A gap from dropping squares of the density: 8 electrons in 5 orbitals of [O=CHO···H···H]⁻ with H1 0.98 Å from O2 and 2.07 Å from H6

The reacting complex [O=CHO···H···H]⁻, with H1 0.98 Å from O2 and 2.07 Å from H6, in a straight line. We keep 8 electrons in 5 delocalized RHF/6-31G orbitals, named by their main parts, and freeze the other 18. Filled in the mean field: 1 = σ(H1–O2) + sp(O2), 2 = σ(H1–O2) − sp(O2), 3 = p(O2), 4 = s(H6). Empty: 5 = σ*(H1–O2).
H = Σ h_pq E_pq + ½ Σ (pq|rs) (E_pq E_rs − δ_qr E_ps), where E_pq = a†_p↑ a_q↑ + a†_p↓ a_q↓. It is defined by these rounded integrals, in millihartree, with h_pq = h_qp and (pq|rs) = (qp|rs) = (rs|pq). Any others are small, and are set to zero.
h11 = −4700, h22 = −4086, h33 = −3949, h44 = −1702, h55 = −2877, h12 = 35, h14 = 155, h15 = 537, h24 = 146, h25 = 229, h45 = −329
(11|11) = 840, (11|22) = 678, (11|33) = 663, (11|44) = 219, (11|55) = 634, (22|22) = 750, (22|33) = 644, (22|44) = 193, (22|55) = 521, (33|33) = 701, (33|44) = 187, (33|55) = 489, (44|44) = 503, (44|55) = 291, (55|55) = 638
(12|12) = 112, (13|13) = 95, (14|14) = 6, (15|15) = 121, (23|23) = 41, (24|24) = 6, (25|25) = 70, (34|34) = 1, (35|35) = 18, (45|45) = 41
(11|12) = 20, (11|14) = −43, (11|15) = −136, (11|24) = −30, (11|25) = −21, (11|45) = 84, (22|12) = −63, (22|14) = −28, (22|15) = −98, (22|24) = −41, (22|25) = −77, (22|45) = 70, (33|12) = −30, (33|14) = −33, (33|15) = −125, (33|24) = −35, (33|25) = −69, (33|45) = 66, (44|12) = 23, (44|14) = 9, (44|15) = 19, (44|24) = 18, (44|25) = 23, (44|45) = −68, (55|12) = 77, (55|14) = −16, (55|15) = −9, (55|24) = −8, (55|25) = 39, (55|45) = 67
(12|14) = −3, (12|15) = 25, (12|24) = 5, (12|25) = 27, (12|45) = 9, (13|23) = −26, (13|34) = −6, (13|35) = −29, (14|15) = 22, (14|24) = 4, (14|25) = 10, (14|45) = −5, (15|24) = 16, (15|25) = 62, (15|45) = −7, (23|34) = −2, (23|35) = −2, (24|25) = 16, (24|45) = −6, (25|45) = 2, (34|35) = 4

The aim is a proved window on the lowest singlet level of one symmetry, with a gap that comes from an operator below H whose levels can be written down. The exact low levels and their states were computed first, by diagonalization. No proof relies on them, but they were used to pose the problem, and help to choose the symmetry, where to start, which bounds to try or keep and when to stop. A ket such as |222ud⟩ is the normalized, spin-adapted configuration with those occupations n1, n2, …, where u and d are single electrons that raise and lower the running spin by ½ (Condon–Shortley phases, creators in orbital order). Numbers are shown rounded, so 0.00 need not be exactly zero, and bounds are rounded outwards. Any number whose inputs aren't all shown comes from unrounded values, and a list of the lowest or largest may stop within a tie.

Setting up
Every term of H conserves the parity of n3. E₁ ≤ E₂ ≤ … are the levels of H on the 11 singlet configurations of 8 electrons with n3 even.
Measure energies from ⟨22220|H|22220⟩ = −16266. The mean field of |22220⟩, F_pq = h_pq + Σ_r n_r [(pq|rr) − ½(pr|rq)], has F11 = −953, F22 = −465, F33 = −397, F44 = −14 and F55 = 743, with the rest at most 2 in size.
The lowest diagonal energies:
  |22220⟩ at 0
  ⟨222ud|H|222ud⟩ = F55 − F44 − (44|55) + 2(45|45) = 743 + 14 − 291 + 2·41 = 548 (s(H6) → σ*)
  ⟨2u22d|H|2u22d⟩ = F55 − F22 − (22|55) + 2(25|25) = 743 + 465 − 521 + 2·70 = 827
  ⟨2u2d2|H|2u2d2⟩ = 2F55 − F22 − F44 + (55|55) + (22|44) − 2(22|55) − 2(44|55) + (24|24) + (25|25) + (45|45) = 2·743 + 465 + 14 + 638 + 193 − 2·521 − 2·291 + 6 + 70 + 41 = 1289
  |u222d⟩ at 1304, |22202⟩ at 1573

A trial state for E₁
Let ψ be the normalized lowest state in a trial space of selected configurations, with the mean μ (an upper bound), the residual r = (H − μ)ψ and the variance σ² = |r|². Select |22220⟩. Then μ = 0.0 and σ² = 29300. Adding a configuration f, with residual r and Δ = H_ff − μ, should lower μ by the second-order gain √(Δ²/4 + r²) − Δ/2 ≈ r²/Δ. Each addition cancels its share of σ², but brings new residuals.
Candidates to add:
  |22202⟩: r = 41, Δ = 1573, gain 1.1, share 6%
  |20222⟩: r = 70, Δ = 1860, gain 2.6, share 17%
  |ud222⟩: r = −88, Δ = 2213, gain 3.5, share 26%
  |02222⟩: r = 121, Δ = 2576, gain 5.7, share 50%
Add |20222⟩, |ud222⟩ and |02222⟩, the best three of these for μ. Then μ = −12.4 and σ² = 2020. If the first level is E and the second is at least β > μ, then ⟨(H − E)(H − β)⟩ ≥ 0 gives Temple's bound E ≥ μ − σ²/(β − μ), whose last term is the loss.

Dropping every square
For any occupations ν, put ρ_pp = n_p − ν_p and, for p < q, ρ_pq = E_pq + E_qp. With a and b running over these pairs, H = c + Σ u_a ρ_a + W, where W = ½ Σ (a|b) ρ_a ρ_b and u_pq = h_pq + Σ_r [ν_r (pq|rr) − ½(pr|rq)]. Any part of W with a positive definite matrix is a sum of squares and can be dropped, as in Onsager's argument.
Take ν from |22220⟩, so that u_pq = F_pq + ½ Σ_r (ν_r − 1)(pr|rq):
  u11 = −953 + ½(840 + 112 + 95 + 6 − 121) = −487
  u22 = −465 + ½(112 + 750 + 41 + 6 − 70) = −45.5
  u33 = −397 + ½(95 + 41 + 701 + 1 − 18) = 13
  u44 = −14 + ½(6 + 6 + 1 + 503 − 41) = 223.5
  u55 = 743 + ½(121 + 70 + 18 + 41 − 638) = 549
  u12 = 0 + ½(20 − 63 − 26 + 4 − 62) = −63.5
  u15 = 0 + ½(−136 + 27 − 29 − 5 + 9) = −67
  u25 = 1 + ½(25 − 77 − 2 − 6 − 39) = −48.5
  u45 = 1 + ½(22 + 16 + 4 − 68 − 67) = −45.5
  u14 = −14, u24 = −17
There W has the mean ½ Σ (pq|pq)⟨ρ_pq²⟩ = 121 + 70 + 18 + 41 = 250, so c = −250. The matrix (a|b) is positive definite, by an exact check, so W ≥ 0. That leaves the one-electron operator 342 + Σ u_pq E_pq. Rotating the orbitals within each symmetry to diagonalize u turns its diagonal into −501.6, −40.2, 13.0, 219.7 and 562.1. The lowest fillings in this sector:
  22220, one singlet: 342 − 2·501.6 − 2·40.23 + 2·13.0 + 2·219.7 = −276.3
  22211, one singlet: −276.25 − 219.7 + 562.13 = 66.2
  21221, one singlet: −276.25 + 40.23 + 562.1 = 326.1
So E₁ ≥ −277 and E₂ ≥ 66. With β = 66, E₁ ≥ −12.4 − 2020/78.4 = −38.2.

Keeping the Coulomb terms
For a diagonal bound, keep back C = ½κ Σ (pp|qq) ρ_pp ρ_qq − ½η Σ ρ_pp² from W, and borrow ½ε ρ_pq² for each p < q, with ε large enough that the rest is positive definite given Σ ρ_pp = 0. Since ρ_pq is at most m = 2 − |n_p + n_q − 2| in size, H is at least the diagonal B = c + Σ u_pp ρ_pp + C − Σ |u_pq| m − ½ε Σ m². Scan 21 pairs of κ and η. With β for level 2 of B, these rows have the best pair and some others:
  κ = 0 and η = 0: ε = 0, β = −162
  κ = 0.5 and η = 0: ε = 101.5, β = −530
  κ = 0.8 and η = 0: ε = 523.5, β = −3046
  κ = 1 and η = 5: ε = 9045, β = −71014
  κ = 1 and η = 10: ε = 4445.5, β = −34238
  κ = 1 and η = 20: ε = 2147, β = −15890
  κ = 1 and η = 40: ε = 999, β = −6786
With κ = 0 and η = 0, an exact check allows ε = 0, and B is lowest in this sector for these occupations:
  22220, one singlet: −250 + 0 + 0 − 322 + 0 = −572
  22211, one singlet: −250 + 325.5 + 0 − 237.5 + 0 = −162
  21221, one singlet: −250 + 594.5 + 0 − 290 + 0 = 54.5
So E₁ ≥ −572 and E₂ ≥ −162. With β = −162, which isn't above μ, there's no bound yet.
Keeping squares within bonds was also tried, and gives β = −118 (computed), so it isn't used. Treating the lowest few configurations exactly was also tried, and gives β = 507 in the best try (computed), but the simpler bounds above are kept.

Improving the trial state for E₁
Candidates to add:
  |22202⟩ (s(H6)² → σ*²): r = 0.997·41 − 0.047·6 − 0.045·5.7 − 0.040·6 = 40.1, Δ = 1585, gain 1.0, share 80%
  |22022⟩ (p(O2)² → σ*²): r = 0.997·18 − 0.047·95 + 0.045·37 − 0.040·41 = 13.5, Δ = 1711, gain 0.11, share 9%
  |u222d⟩: r = −0.0467·180 − 0.045·36 + 0.040·38 = −8.5, Δ = 1316, gain 0.055, share 4%
  |u22d2⟩: r = 0.997·9.9 − 0.047·25 − 0.045·13 + 0.040·7.1 = 8.4, Δ = 1640, gain 0.043, share 3%
Add |22202⟩ and |22022⟩, the best two of these for the window. Then μ = −13.57 and σ² = 221. So E₁ ≥ −13.565 − 221/79.6 = −16.35.

Result
So E₁ lies in [−16.35, −13.56], a window of 2.79. Diagonalization gives E₁ = −13.737 and E₂ = 510 (computed).
Temple's loss with each β, for the states with σ² = 2020 and 221:
  no squares kept, β = 66: 26 and 2.8
  Coulomb terms, β = −162: no bound
  the exact E₂, β = 510: 3.9 and 0.42

A second case: 10 electrons in 6 orbitals of [O=CHO···H···H]⁻ with H1 1.09 Å from O2 and 1.17 Å from H6

The reacting complex [O=CHO···H···H]⁻, with H1 1.09 Å from O2 and 1.17 Å from H6, in a straight line. It lies in the xy plane. We keep 10 electrons in 6 delocalized RHF/6-31G orbitals, named by their main parts, and freeze the other 16. Filled in the mean field: 1 = sp(O2) + σ(H1–O2), 2 = sp(O2) − p(O4) − σ(H1–O2), 3 = pz(O2), 4 = p(O4), 5 = σ(H1–H6). Empty: 6 = σ*(O2–H1–H6).
Now H has these integrals:
h11 = −5151, h22 = −4251, h33 = −4434, h44 = −3076, h55 = −2745, h66 = −3155, h12 = −34, h14 = −6, h15 = 335, h16 = −414, h24 = −573, h25 = −392, h26 = 79, h45 = −180, h46 = 73, h56 = 590
(11|11) = 814, (11|22) = 585, (11|33) = 648, (11|44) = 293, (11|55) = 341, (11|66) = 570, (22|22) = 565, (22|33) = 550, (22|44) = 350, (22|55) = 301, (22|66) = 444, (33|33) = 677, (33|44) = 306, (33|55) = 284, (33|66) = 437, (44|44) = 616, (44|55) = 206, (44|66) = 255, (55|55) = 495, (55|66) = 448, (66|66) = 639
(12|12) = 93, (13|13) = 95, (14|14) = 20, (15|15) = 31, (16|16) = 94, (23|23) = 31, (24|24) = 118, (25|25) = 48, (26|26) = 56, (34|34) = 6, (35|35) = 6, (36|36) = 14, (45|45) = 8, (46|46) = 9, (56|56) = 94
(11|12) = 2, (11|14) = 5, (11|15) = −91, (11|16) = 113, (11|24) = 157, (11|25) = 77, (11|26) = −2, (11|45) = 42, (11|46) = −11, (11|56) = −132, (22|12) = 46, (22|14) = 18, (22|15) = −40, (22|16) = 54, (22|24) = 113, (22|25) = 82, (22|26) = −30, (22|45) = 35, (22|46) = −17, (22|56) = −94, (33|12) = 38, (33|14) = 11, (33|15) = −68, (33|16) = 100, (33|24) = 128, (33|25) = 90, (33|26) = −42, (33|45) = 42, (33|46) = −24, (33|56) = −108, (44|12) = 2, (44|14) = −8, (44|15) = −16, (44|16) = 16, (44|24) = −123, (44|25) = 35, (44|26) = −10, (44|45) = −13, (44|46) = 7, (44|56) = −36, (55|12) = −40, (55|14) = −14, (55|15) = 16, (55|16) = −9, (55|24) = 42, (55|25) = −54, (55|26) = 13, (55|45) = −7, (55|46) = 1, (55|56) = 63, (66|12) = −75, (66|14) = −28, (66|15) = −20, (66|16) = −20, (66|24) = 92, (66|25) = −12, (66|26) = 62, (66|45) = 10, (66|46) = 14, (66|56) = −58
(12|14) = 42, (12|15) = 10, (12|16) = 25, (12|24) = 25, (12|25) = 23, (12|26) = −29, (12|45) = 6, (12|46) = −7, (12|56) = 5, (13|23) = 23, (13|34) = 6, (13|35) = −13, (13|36) = 24, (14|15) = 6, (14|16) = 8, (14|24) = 14, (14|25) = 7, (14|26) = −9, (14|45) = 2, (14|46) = −2, (14|56) = 3, (15|16) = −41, (15|24) = −16, (15|25) = −25, (15|26) = 14, (15|45) = −10, (15|46) = 7, (15|56) = 27, (16|24) = 26, (16|25) = 36, (16|26) = −50, (16|45) = 15, (16|46) = −19, (16|56) = −15, (23|34) = 12, (23|35) = 6, (23|36) = −1, (24|25) = 28, (24|26) = −13, (24|45) = 25, (24|46) = −13, (24|56) = −32, (25|26) = −31, (25|45) = 17, (25|46) = −13, (25|56) = −41, (26|45) = −11, (26|46) = 21, (26|56) = −9, (34|35) = 3, (34|36) = −2, (35|36) = −8, (45|46) = −6, (45|56) = −15, (46|56) = 1

The aim is a proved window on the lowest singlet level of one symmetry, with a gap that comes from an operator below H whose levels can be written down. Again the exact levels and states were used to pose the problem, and help to choose the symmetry, where to start, which bounds to try or keep and when to stop.

Setting up
Every term of H conserves the parity of n3. E₁ ≤ E₂ ≤ … are the levels of H on the 16 singlet configurations of 10 electrons with n3 even.
Measure energies from ⟨222220|H|222220⟩ = −21603. The mean field of |222220⟩ has F11 = −842, F22 = −404, F33 = −319, F44 = −302, F55 = −79 and F66 = 886, with the rest at most 3 in size.
The lowest diagonal energies:
  |222220⟩ at 0
  ⟨2222ud|H|2222ud⟩ = F66 − F55 − (55|66) + 2(56|56) = 886 + 79 − 448 + 2·94 = 705 (σ → σ*)
  ⟨222u2d|H|222u2d⟩ = F66 − F44 − (44|66) + 2(46|46) = 886 + 302 − 255 + 2·9 = 951 (p(O4) → σ*)
  |2u222d⟩ at 958

A trial state for E₁
Select |222220⟩. Then μ = 0.0 and σ² = 28300.
Candidates to add:
  |222202⟩ (σ² → σ*²): r = 94, Δ = 1460, gain 6.0, share 31%
  |202222⟩: r = 56, Δ = 2120, gain 1.5, share 11%
  |ud2222⟩: r = 71, Δ = 2457, gain 2.0, share 18%
  |022222⟩: r = 94, Δ = 2817, gain 3.1, share 31%
Add |222202⟩, |ud2222⟩ and |022222⟩, the best three of these for μ. Then μ = −11.17 and σ² = 5510.

Dropping every square
Take ν from |222220⟩, so that u_pq = F_pq + ½ Σ_r (ν_r − 1)(pr|rq):
  u11 = −842 + ½(814 + 93 + 95 + 20 + 31 − 94) = −362.5
  u22 = −404 + ½(93 + 565 + 31 + 118 + 48 − 56) = −4.5
  u33 = −319 + ½(95 + 31 + 677 + 6 + 6 − 14) = 81.5
  u44 = −302 + ½(20 + 118 + 6 + 616 + 8 − 9) = 77.5
  u55 = −79 + ½(31 + 48 + 6 + 8 + 495 − 94) = 168
  u66 = 886 + ½(94 + 56 + 14 + 9 + 94 − 639) = 700
  u12 = 2 + ½(2 + 46 + 23 + 14 − 25 + 50) = 57
  u15 = 0 + ½(−91 + 23 − 13 + 2 + 16 + 15) = −24
  u16 = 1 + ½(113 − 29 + 24 − 2 + 27 + 20) = 77.5
  u25 = −1 + ½(10 + 82 + 6 + 25 − 54 + 9) = 38
  u26 = −3 + ½(25 − 30 − 1 − 13 − 41 − 62) = −64
  u14 = 18.5, u24 = 20, u45 = 9, u46 = −14.5, u56 = 16.5
There W has the mean ½ Σ (pq|pq)⟨ρ_pq²⟩ = 94 + 56 + 14 + 9 + 94 = 267, so c = −267. The rounded matrix (a|b) is positive definite, by an exact check, once 1.5 is added to each (pq|pq) with p < q. As ρ_pq² ≤ 4, this shows that W ≥ −½·1.5·4·15 = −45. That leaves the one-electron operator −232 + Σ u_pq E_pq. Rotating the orbitals within each symmetry to diagonalize u turns its diagonal into −380.7, −10.5, 81.5, 80.7, 177.8 and 711.2. The lowest fillings in this sector:
  222220, one singlet: −232 − 2·380.7 − 2·10.5 + 2·81.5 + 2·80.7 + 2·177.8 = −334.4
  222211, one singlet: −334.44 − 177.84 + 711.2 = 198.9
  222121, one singlet: −334.4 − 80.7 + 711.2 = 296.1
So E₁ ≥ −335 and E₂ ≥ 198. With β = 198, E₁ ≥ −11.17 − 5506/209.2 = −37.5.

Keeping the Coulomb terms
Scan 21 pairs of κ and η. With β for level 2 of B, these rows have the best pair and some others:
  κ = 0 and η = 0: ε = 1.5, β = −4
  κ = 0.5 and η = 0: ε = 197.5, β = −1120.5
  κ = 0.8 and η = 0: ε = 837, β = −7367
  κ = 1 and η = 5: ε = 18266, β = −181582
  κ = 1 and η = 10: ε = 9020.5, β = −89147
  κ = 1 and η = 20: ε = 4398, β = −42962
  κ = 1 and η = 40: ε = 2087, β = −19932
With κ = 0 and η = 0, an exact check allows ε = 1.5, and B is lowest in this sector for these occupations:
  222220, one singlet: −267 + 0 + 0 − 345 − 15 = −627
  222211, one singlet: −267 + 532 + 0 − 260 − 9 = −4
  212221, one singlet: −267 + 704.5 + 0 − 351.5 − 9 = 77
So E₁ ≥ −627 and E₂ ≥ −4. With β = −4, E₁ ≥ −11.172 − 5506/7.172 = −779.
Keeping squares within bonds was also tried, but no square gains enough to keep. Treating the lowest few configurations exactly was also tried, and gives β = 609 in the best try (computed), but the simpler bounds above are kept.

Improving the trial state for E₁
Candidates to add:
  |2u2d22⟩: r = −0.997·29.7 − 0.030·80 + 0.034·59 + 0.062·24 = −28.5, Δ = 2263, gain 0.36, share 15%
  |202222⟩: r = 0.997·56 + 0.0296·204 − 0.034·93 − 0.062·48 = 55.7, Δ = 2131, gain 1.5, share 56%
  |u222d2⟩: r = 0.997·21.2 + 0.062·58 − 0.034·93 − 0.0296·103 = 18.5, Δ = 1867, gain 0.18, share 6%
  |u22d22⟩: r = 0.997·27 + 0.034·59 − 0.030·36 − 0.062·14 = 27, Δ = 2332, gain 0.31, share 13%
Add |2u2d22⟩, |202222⟩ and |u22d22⟩, the best three of these for the window. Then μ = −13.4 and σ² = 1080. So E₁ ≥ −13.4 − 1080/211 = −18.6. From here, aim for a window of at most 0.5 on E₁.
The largest |r| are 19 on |u222d2⟩, 14 on |2u22d2⟩ and 12 on |2u222d⟩. Totals above each cut:
  above 10: five configurations, gain 0.58, share 88%
  above 3: eight configurations, gain 0.68, share 99.9%
This step's goal is to bring the window on E₁ below 0.46. Of the cuts on |r| that were tried (10 and 3), take the highest that meets the goal. Add all above 10, and then any whose new residuals are above it, which takes the trial space from seven to 13 configurations. Then μ = −14.084 and σ² = 34.9. So E₁ ≥ −14.0838 − 34.9/212 = −14.249.

Result
So E₁ lies in [−14.249, −14.083], a window of 0.166. Diagonalization gives E₁ = −14.1254 and E₂ = 654 (computed).
Temple's loss with each β, for the states with σ² = 5510 and 34.9:
  no squares kept, β = 198: 26 and 0.16
  Coulomb terms, β = −4: 770 and 3.5
  the exact E₂, β = 654: 8.3 and 0.052